Lower bounds from spin-reflection positivity for a C₁₂H₁₂ non-Kekulé diradical with one square in the Pariser–Parr–Pople model

The molecule is C₁₂H₁₂, with the SMILES [CH2]C(=C)C=CC1=CC(C([CH2])=C)=C1. Its 12 carbons, numbered in that order, have one π orbital each, and the 12 bonds are 1–2–3, 4–5–…–10, 2–4, 6–12, 8–12 and 9–11. The Hamiltonian is H = −t Σ hᵢⱼ + U Σ nᵢ↑nᵢ↓ + Σ Vᵢⱼ(nᵢ − 1)(nⱼ − 1), where hᵢⱼ = Σσ (c†ᵢσ cⱼσ + h.c.) hops along a bond. Here t = 2.4 eV and U = 11.13 eV. The geometry is idealized as flat, with bonds of 1.4 Å, regular rings, radial bonds from the rings and 120° angles in the chains; 1–2–4–5, 2–4–5–6, 4–5–6–12 and 7–8–9–11 are trans. The last sum has each pair of atoms once. At r Å apart, Vᵢⱼ is the Mataga–Nishimoto form U/(1 + Ur/14.4) rounded to 0.01 eV, which at the shortest distances gives 5.35 eV at 1.40 Å, 4.40 eV at 1.98 Å and 3.87 eV at 2.425 Å.

E(M) is the lowest energy of this finite lattice model with 12 π electrons and Sᶻ = M, that is, with total spin at least M. We certify these energies and the spin gap.

Bounds are rounded outwards (lower ones down, upper ones up), unless marked ≈. Differences and percentages come from the printed numbers.

Atoms 1, 3, 4, 6, 8, 10 and 11 form one sublattice, against five in the other, and we start from half the difference, M = 1. Exchange particles and holes for the down spins, with a sign on one sublattice. A state becomes a 792×792 matrix W, indexed by the occupations a of seven up electrons and b of seven down holes. H acts as L(W) = TW + WT + D∘W, where T is the spinless hopping, ∘ multiplies entries, and D(a, b) = ½Σᵢⱼ Vᵢⱼ(aᵢ − bᵢ)(aⱼ − bⱼ) with Vᵢᵢ = 11.13 eV. Moving one electron from atom 1 to 2 costs D = 11.13 − 5.35 = 5.78 eV. The matrix V has no eigenvalue below 4.53 eV, so the cross term −a·Vb is minus a Gram matrix.

Replacing a Hermitian W by |W| can't raise that term and changes no other, so some lowest state has W₀ ⪰ 0 (Lieb). If W ≻ 0 and L(W) ⪰ eW, then E(1) tr(W₀W) = tr(W₀L(W)) ≥ e tr(W₀W). This matrix form of Barta's bound needs only 792×792 factorizations for 627,264 amplitudes. The Hückel levels are ±5.611, ±4.496, ±3.640, ±2.044 and 0 (four times) eV. W = 1 has L(W) = 2T, so the lowest seven give e ≈ 2×(−15.791) = −31.582 eV. The best determinant found gives −18.09062 eV and a converged Lanczos vector −19.57521 eV. Errors below are measured from the latter, as shares of the correlation energy between the two, 1.48459 eV.

The matrix exp(−βT) is a projected spin-density-wave state, and multiplying its entries by exp(−gD), a Jastrow factor, keeps it positive (β and g are in 1/eV). With tr W² = 1 and δ = 10⁻⁷ added to the diagonal, the largest e and the Rayleigh quotient bracket E(1) (a dash is below −100):

β | g = 0 | g = 0.02 | g = 0.05 | g = 0.07 | g = 0.1
0.15 | [−23.1, −14.8] | [−23.6, −14.0] | [−24.5, −12.6] | [−25.1, −11.6] | [−25.8, −10.2]
0.3 | [−76, −18.1] | [−30, −18.1] | [−21.5, −17.6] | [−22.0, −17.0] | [−23.0, −15.7]
0.4 | [–, −18.1] | [−61, −18.61] | [−21.7, −18.69] | [−21.1, −18.3] | [−22.0, −17.4]
0.7 | [–, −17.1] | [–, −18.1] | [−37, −19.04] | [−25.7, −19.24] | [−22.2, −18.98]
1.5 | [–, −16.1] | [–, −17.3] | [−63, −18.5] | [−47, −18.98] | [−36, −19.06]
3 | [–, −15.9] | [–, −17.1] | [−84, −18.4] | [−80, −18.87] | [−81, −18.99]

The best lower bound here, at β = 0.4 and g = 0.07, errs by 103%, and the best upper bound, at β = 0.7 and g = 0.07, by 23%. Lanczos vectors grown from W = 1 needn't be positive, so δ is tuned for their lower bounds.

steps | least eigenvalue of W | δ | E(1) ≥ | error | E(1) ≤ | error
4 | −0.02 | 0.03 | −23.23 | 246% | −16.654 | 197%
8 | −0.006 | 0.03 | −21.79 | 149% | −19.218 | 24%
12 | −0.003 | 0.03 | −24.42 | 326% | −19.466 | 7.4%
16 | −0.002 | 0.03 | −25.55 | 402% | −19.503 | 4.9%
24 | −8×10⁻⁴ | 0.01 | −23.91 | 292% | −19.5664 | 0.59%
32 | −4×10⁻⁴ | 0.003 | −22.67 | 208% | −19.5737 | 0.10%
48 | −10⁻⁵ | 10⁻⁴ | −19.96 | 26% | −19.57520 | 0.00067%

After 140 Lanczos steps, W's eigenvalues begin 0.748, 0.391, 0.200, 0.168 and 0.152, and three of the 792 are below 10⁻⁷. With δ = 10⁻⁹ it proves −19.57522 ≤ E(1) ≤ −19.57521 eV, in 11 s. Other sectors go the same way.

M | size of W | free electrons | E(M) ≥ | E(M) ≤ | E(M) − E(M − 1)
0 | 924 | −31.582 | −19.5753 | −19.5752 | –
1 | 792 | −31.582 | −19.5753 | −19.5752 | [−0.0001, 0.0001]
2 | 495 | −31.582 | −19.2363 | −19.2362 | [0.3389, 0.3391]
3 | 220 | −27.494 | −16.8284 | −16.8283 | [2.4078, 2.4080]
4 | 66 | −20.214 | −12.1769 | −12.1767 | [4.6514, 4.6517]
5 | 12 | −11.222 | −6.7801 | −6.7800 | [5.3966, 5.3969]
6 | 1 | 0.000 | 0.0000 | 0.0000 | [6.7800, 6.7801]

So E(1) belongs to a triplet, no state lies more than 0.0001 eV below it, and the lowest state of higher spin is 0.3389 to 0.3391 eV above it, against 0.000 eV for free electrons.